Ground state of a quantum graph with one independent loop and five Dirichlet ends

The wires are AB, AD, BC, BE, CF, DG, DM, GH, GI, IJ, IL, JK, KM, AO, CO, JO, KO, MO of length 1. On each, the Hamiltonian is −d²/dx². At an end marked O, ψ = 0. At the vertices A to M, ψ is continuous and its outgoing slopes add up to zero. Bound the lowest level λ₁.

Bounds are rounded outwards (lower ones down, upper ones up), and the tabulated energies are rounded up. Gaps come from the printed bounds.

The total length is 18, and cutting BE, CF, GH or IL would isolate a part from O, so rearrangement onto an interval with one free end gives λ₁ ≥ π²/1296 ≥ 0.00761.

The torsion function w solves −w″ = 1. Its vertex values, named after the vertices, obey Σ(own − neighbour's)/ℓ = Σℓ/2, summed over a vertex's wires, of lengths ℓ:

6A − 2B − 2D = 3
−2A + 6B − 2C − 2E = 3
−2B + 6C − 2F = 3
−2A + 6D − 2G − 2M = 3
−2B + 2E = 1
−2C + 2F = 1
−2D + 6G − 2H − 2I = 3
−2G + 2H = 1
−2G + 6I − 2J − 2L = 3
−2I + 6J − 2K = 3
−2J + 6K − 2M = 3
−2I + 2L = 1
−2D − 2K + 6M = 3

So (A, B, C, D, E, F, G, H, I, J, K, L, M) = (1653, 2038, 1487, 2219, 2272, 1721, 2927, 3161, 2699, 1535, 1204, 2933, 1375)/468.

wire | ℓ | w, with x from the first end | maximum | ∫w | ∫w²
AB | 1 | 551/156 + 619x/468 − x²/2 | 4.355 at B | 4.027 | 16.27
AD | 1 | 551/156 + 200x/117 − x²/2 | 4.741 at D | 4.220 | 17.93
BC | 1 | 1019/234 − 317x/468 − x²/2 | 4.355 at B | 3.849 | 14.93
BE | 1 | 1019/234 + x − x²/2 | 4.855 at E | 4.688 | 22.00
CF | 1 | 1487/468 + x − x²/2 | 3.677 at F | 3.511 | 12.35
DG | 1 | 2219/468 + 157x/78 − x²/2 | 6.254 at G | 5.581 | 31.34
DM | 1 | 2219/468 − 305x/234 − x²/2 | 4.741 at D | 51/13 | 15.66
GH | 1 | 2927/468 + x − x²/2 | 6.754 at H | 6.588 | 43.42
GI | 1 | 2927/468 + x/78 − x²/2 | 6.254 at x = 1/78 | 6.094 | 37.16
IJ | 1 | 2699/468 − 155x/78 − x²/2 | 5.767 at I | 4.607 | 21.74
IL | 1 | 2699/468 + x − x²/2 | 6.267 at L | 6.100 | 37.24
JK | 1 | 1535/468 − 97x/468 − x²/2 | 3.280 at J | 3.010 | 9.10
KM | 1 | 301/117 + 45x/52 − x²/2 | 2.947 at x = 45/52 | 2.839 | 8.07
AO | 1 | 551/156 − 473x/156 − x²/2 | 3.532 at A | 1.849 | 4.46
CO | 1 | 1487/468 − 1253x/468 − x²/2 | 3.177 at C | 1.672 | 3.64
JO | 1 | 1535/468 − 1301x/468 − x²/2 | 3.280 at J | 1.723 | 3.87
KO | 1 | 301/117 − 485x/234 − x²/2 | 2.573 at K | 1.370 | 2.43
MO | 1 | 1375/468 − 1141x/468 − x²/2 | 2.938 at M | 1.552 | 3.13

For a positive function, the least value of −w″/w is a lower bound (Barta), so λ₁ ≥ 1/max w ≥ 0.1480. As a trial state, w gives λ₁ ≤ ∫w/∫w² ≈ 67.20/304.7, at most 0.2206.

Grounding one more vertex (ψ = 0 there) gives a lowest level of at most λ₂. The new torsion function peaks at 16/3 for A, 6.042 for B, 6.428 for C, 3.947 for D, 51/8 for E, 6.595 for F, 4.014 for G, 4.377 for H, 4.321 for I, 5.006 for J, 93/16 for K, 4.618 for L and 5.380 for M. With D grounded it has A = 3/2, B = 3, C = 5/2, E = 7/2, F = 3, G = 128/47, H = 303/94, I = 162/47, J = 102/47, K = 147/94, L = 371/94, M = 48/47 and peaks at L, so Barta gives λ₂ ≥ 0.253.

With more digits, the energy of w is 67.2030/304.743 ≈ 0.22052, and its variance is 18/304.743 − 0.22052² ≈ 0.01044. Temple's bound is 0.22052 − 0.01044/(0.253 − 0.22052), which leaves nothing. Each further step solves −v″ = w and replaces w by v. The table gives its energy and variance, and Temple's bound both with λ₂ ≥ 0.253 and with λ₂ ≥ 0.374, which an exact count of levels proves.

step | upper | variance | lower, with 0.253 | with 0.374 | smaller gap/upper | time so far
1 | 0.2206 | 0.01044 | no bound | 0.1525 | 31% | <1 ms
2 | 0.2119 | 0.000445 | 0.2010 | 0.2091 | 1.3% | 3 ms
3 | 0.21048 | 9.825×10⁻⁵ | 0.20816 | 0.20987 | 0.29% | 6 ms
4 | 0.210083 | 2.95×10⁻⁵ | 0.20939 | 0.20990 | 0.087% | 9 ms